A moment bootstrap for the attractive Hubbard model on the body-centred cubic lattice at n = 1

Spin-½ electrons move on an infinite three-dimensional lattice. The bond vectors, in the lattice basis, are (1,0,0), (0,1,0), (0,0,1), (1,1,1). Each site has eight bonds.

  H = −Σ_bonds t T_ij + Σ_sites (U/2) q_i²,

with T_ij = Σ_σ (c†_iσ c_jσ + h.c.) and q_i = n_i − 1. Here t = 1 and U = −4. There is n = 1 electron per site, and e is the ground-state energy per site. Which families of operators raise the lower bound on e most?

Bounds on e are rounded outwards (lower ones down, upper ones up). Gaps and percentages come from the rounded bounds.

For any operators O_a, the matrix ⟨O_a† O_b⟩ is positive semidefinite. The expectation values (moments) of a ground state averaged over the symmetries of H, particle–hole included, obey this. So the least energy of all symmetric moments that do, and that have the given density, is a lower bound, which a sum of squares certifies. Sites are named by position, so 100 is the site at (1,0,0). The equation of motion
  [c↑(111), H] = −[c↑(000) + c↑(011) + c↑(101) + c↑(110) + c↑(112) + c↑(121) + c↑(211) + c↑(222)] − 4(n↓(111) − ½) c↑(111)
suggests which O to try.

Positive density matrices on single bonds, kept throughout, give e ≥ −9.0623. At that optimum the amplitudes g = ⟨c†_i↑ c_j↑⟩ around a site have Σg² = 8 × 0.4961² ≈ 1.969, above Pauli's limit ⟨n↑⟩(1 − ⟨n↑⟩) = 0.500 × 0.500 ≈ 0.250. Operators are taken from windows: those of radius 0 and 1, counted in bonds, around the sites 000 001 010 011 100 101 110 111 hold 8 and 40 sites. Taking as O every c_i and c†_i in the largest window gives −4.3255. That optimum has Σg² = 8 × 0.14815² ≈ 0.176. The site is empty, spin up, spin down or doubly occupied with probabilities 0.489, 0.011, 0.011 and 0.489, for which Cauchy–Schwarz allows 0.011(√0.489 + √0.489)² ≈ 0.022, so no state has these moments. Adding b_iσ = (2n_i,−σ − 1)c_iσ gives −3.6279.

Upper bounds come from trial states. Uncorrelated sites, filled at random so as to minimize just the on-site terms, have energy −2. A Hartree–Fock state in a doubled cell (densities that differ by up to 1.28 on equivalent sites) gives e ≤ −3.2318. Separate rods holding 7/12 of the bonds, in matrix-product states of bond dimension 50, give e ≤ −2.8527. A gap is the distance from a lower bound to −3.2318, relative to the energy −2 + 3.2318 = 1.2318 gained over the uncorrelated sites.

Each round now tries every remaining family and keeps the best. One-site operators fill the window of radius 1, and the others that of radius 0, which has 13 bonds. Here a pair i, j is a bond; a triple i, j, k is any three connected sites; S is the spin. Adjoints and all spin components are included. The 4-site ρ is the density matrix of the sites 000 001 011 111. A ground state also has ⟨[H, O]⟩ = 0, which is tried for number-conserving O of low degree whose equation needs no new moments. Trials above a size limit were skipped. Each entry is the rise of the rounded lower bound, in percent of the distance 0.3961 from −3.6279 to the upper bound, and 0 stands for anything under 0.05.
family | new moments at first | round 1 | round 2 | round 3 | round 4
{n_i, n_i², S_i, c†_i c_j} | 83 | 0 | 0 | 0 | 0
{c_i c_i, c_i c_j} | 30 | 0 | 0 | 0 | 0
q_i c_j | 39 | 0.7 | kept | kept | kept
S_i c_j | 48 | 0.7 | 0.6 | 0.6 | kept
c†_i c_j c_j | 39 | 0.3 | 1.3 | kept | kept
q_i q_j | 10 | 0 | 0 | 0 | 0
{c†_i b_j, b†_i b_j} | 101 | 0 | 0 | 0 | 0
c†_i c_j c_k | 454 | 0 | not tried | not tried | not tried
q_i q_j c_k | 304 | 0 | 0.2 | 0 | 0
4-site ρ | 96 | 0 | 0 | 0 | 0
⟨[H, O]⟩ = 0 | 0 | no equations | no equations | no equations | 0.4
Once q_i c_j is in, the gain from c†_i c_j c_j grows from 0.3% to 1.3%.

In the ladder each row adds to those above it. The last columns are some uncertified means at one optimum. Sums and limits use their unrounded values.
added | moments | largest matrix | seconds for this solve alone | lower bound | gap | q_i² | T_ij | S_i·S_j | Σg² | its Cauchy–Schwarz limit
bonds only | 7 | 4 | <0.1 | −9.0623 | 473% | 0.562 | 1.985 | −0.328 | 1.969 | 0.246
c_i | 13 | 40 | <0.1 | −4.3255 | 89% | 0.978 | 0.593 | −0.017 | 0.176 | 0.022
b_i | 27 | 80 | <0.1 | −3.6279 | 32% | 0.734 | 0.540 | −0.073 | 0.146 | 0.195
q_i c_j | 66 | 106 | 0.1 | −3.6250 | 32% | 0.731 | 0.541 | −0.076 | 0.146 | 0.197
c†_i c_j c_j | 117 | 132 | 0.2 | −3.6199 | 32% | 0.726 | 0.542 | −0.069 | 0.147 | 0.199
S_i c_j | 189 | 158 | 0.4 | −3.6175 | 31% | 0.725 | 0.542 | −0.019 | 0.147 | 0.200
⟨[H, O]⟩ = 0 | 189 | 158 | 0.4 | −3.6159 | 31% | 0.721 | 0.544 | −0.020 | 0.148 | 0.201
A spin with eight neighbours has Σ_j S_i·S_j ≥ −2.5. In the row 'c_i', a site holds a spin with probability 0.022, which allows −0.055, yet the sum is −0.135. The later rows respect this to 0.01.

From the bound −3.6159 after round 4, leaving out c_i costs 1.4992; b_i costs 0.4480; q_i c_j costs 0.0083; c†_i c_j c_j costs 0.0067; S_i c_j costs 0.0040; ⟨[H, O]⟩ = 0 costs 0.0016.

The gap 0.3841 of the best bound splits among the terms of H by the difference of their uncertified means:
term | coefficient per site | mean in the bound | in the best trial state | part of the gap
q_i² | −2 | 0.7209 | 0.7061 | 0.030
T_ij | −4 | 0.5435 | 0.4549 | 0.354

Result: −3.6159 ≤ e ≤ −3.2318, a gap of 31%.